Classical spins with Kitaev and pseudo-dipolar terms on the honeycomb lattice, with J₁, K₁ and P₂

The infinite honeycomb lattice consists of the integer points (x, y) with x − y not divisible by 3, with metric R² = x² + xy + y². Each site has a classical unit vector S in three dimensions, and each pair of class 1 has the energy J₁ S·S′ + K₁ S_γS′_γ and each pair of class 2 has the energy P₂(n·S)(n·S′). For the separation (x, y) from S to S′, n is the shortest integer vector along (x + y, −x, −y), and γ is the axis on which n vanishes.

class | R² | example | pairs per site
1 | 1 | (1,0) to (0,1) | 3/2
2 | 3 | (2,0) to (0,1) | 3

Bound the ground-state energy per site, E₀, for (J₁, K₁, P₂) = (−5, 5, 2), (3, 4, 1), (1, 6, 1) and (4, −3, 1).

Lower bounds given as decimals are rounded down. Gaps come from the printed bounds.

The Luttinger–Tisza method relaxes |S| = 1 on every site to ⟨|S|²⟩ = 1 on average. The energy is then a quadratic form in Fourier modes, so E₀ ≥ min λ(k), where λ is the lowest eigenvalue of Λ = ½ Σ M e^(ik·r), summed over the separations r from one sublattice to another, with M the matrix of a bond S·MS′. Here k·r = ux + vy, and the sublattices are those of (0,1) and (1,0). The nonzero upper entries are
Λ(1x,1x) = Λ(2x,2x) = P₂(cos(2u−v) + 4cos(u+v) + cos(u−2v))
Λ(1x,1y) = Λ(2x,2y) = −P₂(2cos(2u−v) + 2cos(u+v) − cos(u−2v))
Λ(1x,1z) = Λ(2x,2z) = P₂(cos(2u−v) − 2cos(u+v) − 2cos(u−2v))
Λ(1x,2x) = (1/2)J₁(e^(i(u−v)) + e^(iv) + e^(−iu)) + (1/2)K₁ e^(i(u−v))
Λ(1y,1y) = Λ(2y,2y) = P₂(4cos(2u−v) + cos(u+v) + cos(u−2v))
Λ(1y,1z) = Λ(2y,2z) = −P₂(2cos(2u−v) − cos(u+v) + 2cos(u−2v))
Λ(1y,2y) = (1/2)J₁(e^(i(u−v)) + e^(iv) + e^(−iu)) + (1/2)K₁ e^(iv)
Λ(1z,1z) = Λ(2z,2z) = P₂(cos(2u−v) + cos(u+v) + 4cos(u−2v))
Λ(1z,2z) = (1/2)J₁(e^(i(u−v)) + e^(iv) + e^(−iu)) + (1/2)K₁ e^(−iu)

Symmetric points of the zone, with some exact eigenvalues, are:
k₁ = (0°, 0°): (−3J₁ − K₁)/2, (3J₁ + K₁)/2, (18P₂ − 3J₁ − K₁)/2 (×2), (3J₁ + K₁ + 18P₂)/2 (×2)
k₂ = (120°, 0°): (−K₁ − 9P₂)/2, (K₁ − 9P₂)/2, and four more
k₃ = (120°, 60°): (−J₁ − K₁ − 18P₂)/2, (J₁ + K₁ − 18P₂)/2, and four more

For (−5, 5, 2), the largest singular value of M is 5 in class 1 and 12 in class 2, so term by term E₀ ≥ −(3/2)·5 − 3·12 = −87/2.
In floating point, λ = −5, −23/2, −18 at the symmetric points. The least found is −18.1736, at k = (57.3°, −57.3°). A grid of N steps along each reciprocal period misses at most B(2π/N)²/8, where B sums bounds on Λ's second derivatives in those phases. With B = 457/9, the grids N = 8, 64, 8192 (refined only where needed, in interval arithmetic) have the least λ = −18, −18.1587, −18.1736, and so prove E₀ ≥ −22.0, −18.220, −18.1737, in 0.3 s. The eigenvector there is linearly polarized.
Collinear spins with periods (1,1), (3,−3), pointing along [0,1,−1] at (1,0), (0,1); [0,−1,1] at (2,0), (0,2), have energies per site, coupling by coupling, of (5/2, −5/2, −18) and E = −18. So −18.1737 ≤ E₀ ≤ −18. Relative to the size of the upper bound, the gaps were 142% (terms) and 0.97% (Luttinger–Tisza).

For (3, 4, 1), the largest singular value of M is 7 in class 1 and 6 in class 2, so term by term E₀ ≥ −(3/2)·7 − 3·6 = −57/2.
Here λ = −13/2, −13/2, −25/2 at the symmetric points. The least found is −25/2, at k₃. With B = 238/9, the grids N = 8, 64, 8192 each have the least λ = −25/2, and so prove E₀ ≥ −14.6, −12.532, −12.5001, in 0.1 s.
Collinear spins with periods (1,1), (3,−3), pointing along [0,1,−1] at (1,0), (0,1); [0,−1,1] at (2,0), (0,2), have energies (−3/2, −2, −9) and E = −25/2. So −12.5001 ≤ E₀ ≤ −25/2. The gaps were 128% (terms) and 0.00080% (Luttinger–Tisza, all from the grid and rounding).

For (1, 6, 1), the largest singular value of M is 7 in class 1 and 6 in class 2, so term by term E₀ ≥ −(3/2)·7 − 3·6 = −57/2.
Here λ = −9/2, −15/2, −25/2 at the symmetric points. The least found is −25/2, at k₃. With B = 76/3, the grids N = 8, 64, 8192 each have the least λ = −25/2, and so prove E₀ ≥ −14.5, −12.531, −12.5001, in 0.1 s.
Collinear spins with periods (1,1), (3,−3), pointing along [0,−1,1] at (1,0), (0,1); [0,1,−1] at (2,0), (0,2), have energies (−1/2, −3, −9) and E = −25/2. So −12.5001 ≤ E₀ ≤ −25/2. The gaps were 128% (terms) and 0.00080% (Luttinger–Tisza, all from the grid and rounding).

For (4, −3, 1), the largest singular value of M is 4 in class 1 and 6 in class 2, so term by term E₀ ≥ −(3/2)·4 − 3·6 = −24.
Here λ = −9/2, −6, −19/2 at the symmetric points. The least found is −9.5028, at k = (−57.9°, 57.9°). With B = 79/3, the grids N = 8, 64, 8192 have the least λ = −19/2, −9.5027, −9.50278, and so prove E₀ ≥ −11.6, −9.535, −9.5028, in 0.2 s.
Collinear spins with periods (1,1), (3,−3), pointing along [0,−1,1] at (1,0), (0,1); [0,1,−1] at (2,0), (0,2), have energies (−2, 3/2, −9) and E = −19/2. So −9.5028 ≤ E₀ ≤ −19/2. The gaps were 153% (terms) and 0.029% (Luttinger–Tisza).